A strict-correlation bound on the ground state of three electrons hopping on 9 sites of a triangular lattice

A finite lattice model has three spin-½ electrons, at most two per site. Along two unit vectors at 60°, the sites are A (2,0), B (1,1), C (2,1), D (0,2), E (1,2), F (2,2), G (0,3), H (1,3), J (2,3):

    A
   B C
  D E F
   G H J

The Coulomb pair energy 36/r is rounded to w = 36, 21, 18, 14, 12 at squared distances r² = 1, 3, 4, 7, 9. A pair on one site has w = 110. An attraction −w to E (−110 on the site itself) gives the rounded site energies v = A −21, B −36, C −36, D −36, E −110, F −36, G −36, H −36, J −21. With n_i counting the particles on site i, the Hamiltonian is Ĥ = T + Σ v_i n_i + W, where W is the total repulsion and T hops with amplitude −t = −3 along the bonds AB, AC, BC, BD, BE, CE, CF, DE, DG, EF, EG, EH, FH, FJ, GH, HJ. E₀ is its lowest eigenvalue.

Bounds are rounded outwards (lower ones down, upper ones up). Gaps come from the printed numbers.

The pair energies are
    A   B   C   D   E   F   G   H   J
A 110  36  36  18  21  18  14  14  12
B     110  36  36  36  21  21  18  14
C         110  21  36  36  18  21  18
D             110  36  18  36  21  14
E                 110  36  36  36  21
F                     110  21  36  36
G                         110  36  18
H                             110  36
J                                 110

Upper bounds. Without hopping, the best configuration (list of occupied sites) is AEJ, with repulsion 21 + 12 + 21 = 54 and site energy −152, so E₀ ≤ −98. A trial vector from diagonalizing 324 states of least |S_z| gives E₀ ≤ −110.09, with ⟨n⟩ = A 0.41, B 0.28, C 0.13, D 0.12, E 1.12, F 0.13, G 0.12, H 0.28, J 0.41. Gaps are relative to the 12.09 that hopping gains.

Lower bounds. For any potential u, Ĥ = (T + Σ (v_i + u_i) n_i) + (W − Σ u_i n_i). The first part describes free fermions, and is at least the sum of its lowest filled levels, which are rounded down here. The second is classical, and is at least its minimum over the 156 configurations.
1. Take u = 0. The filled levels sum to −2·110.79 − 41.84 = −263.42. The classical minimum is 44, at ADJ (tied with AGJ). So E₀ ≥ −219.42 (gap 904%).
2. Take u = −v, which leaves bare hopping. The filled levels sum to −2·11.70 − 5.64 = −29.04. The classical minimum is 54 − 152 = −98, at AEJ. So E₀ ≥ −127.04 (gap 140%).
3. Take the mean field of the trial occupations, Σ_{j≠i} w_ij ⟨n_j⟩ + 55⟨n_i⟩, rounded and shifted: u = (0, 20, 19, 9, 41, 19, 9, 20, 0). The filled levels sum to −2·70.25 − 30.03 = −170.53. The classical minimum is 90 − 81 = 9, at BEH. So E₀ ≥ −161.53 (gap 425%).
4. Maximize over u, which is Kohn–Sham theory with the strictly correlated functional, and round: u = (0, 18, 20, 17, 85, 20, 17, 18, 0). The filled levels sum to −2·32.24 − 24.69 = −89.17. The classical minimum is 71 − 103 = −32, at AEH (tied with BEJ, CEG and DEF). So E₀ ≥ −121.17 (gap 92%).

Before u is rounded, mixtures of the free ground states and of the classical minima share one density, A 0.32, B 0.32, C 0.18, D 0.18, E 1.00, F 0.18, G 0.18, H 0.32, J 0.32 (uncertified). The determinant of the filled levels is itself a trial state, with energy at most −90.3, which is worse than not hopping at all. The gap of 11.08 has two sources: the trial vector lies 6.42 above step 4's sum of levels and 4.66 above its classical minimum. Eight of the vector's likeliest configurations are
configuration | repulsion W | Σu | W − Σu above its minimum | probability
AEH | 21 + 14 + 36 = 71 | 103 | 0 | 0.126
BEJ | 36 + 14 + 21 = 71 | 103 | 0 | 0.126
AEJ | 21 + 12 + 21 = 54 | 85 | 1 | 0.093
BEH | 36 + 18 + 36 = 90 | 121 | 1 | 0.078
AEG | 21 + 14 + 36 = 71 | 102 | 1 | 0.060
DEJ | 36 + 14 + 21 = 71 | 102 | 1 | 0.060
AEE | 21 + 21 + 110 = 152 | 170 | 14 | 0.053
EEJ | 110 + 21 + 21 = 152 | 170 | 14 | 0.053

Changing the hopping, with u optimized anew and each gap relative to that hopping's gain:
t | E₀ ≥, with u = 0 | E₀ ≥, best u | E₀ ≤ | gap
1 | −214.2 | −103.64 | −99.68 | 236%
2 | −216.7 | −112.30 | −104.24 | 129%
3 | −219.5 | −121.17 | −110.09 | 92%
8 | −237.7 | −165.94 | −146.37 | 40%
20 | −318.2 | −274.50 | −250.19 | 16%
80 | −876.7 | −847.19 | −819.83 | 3.8%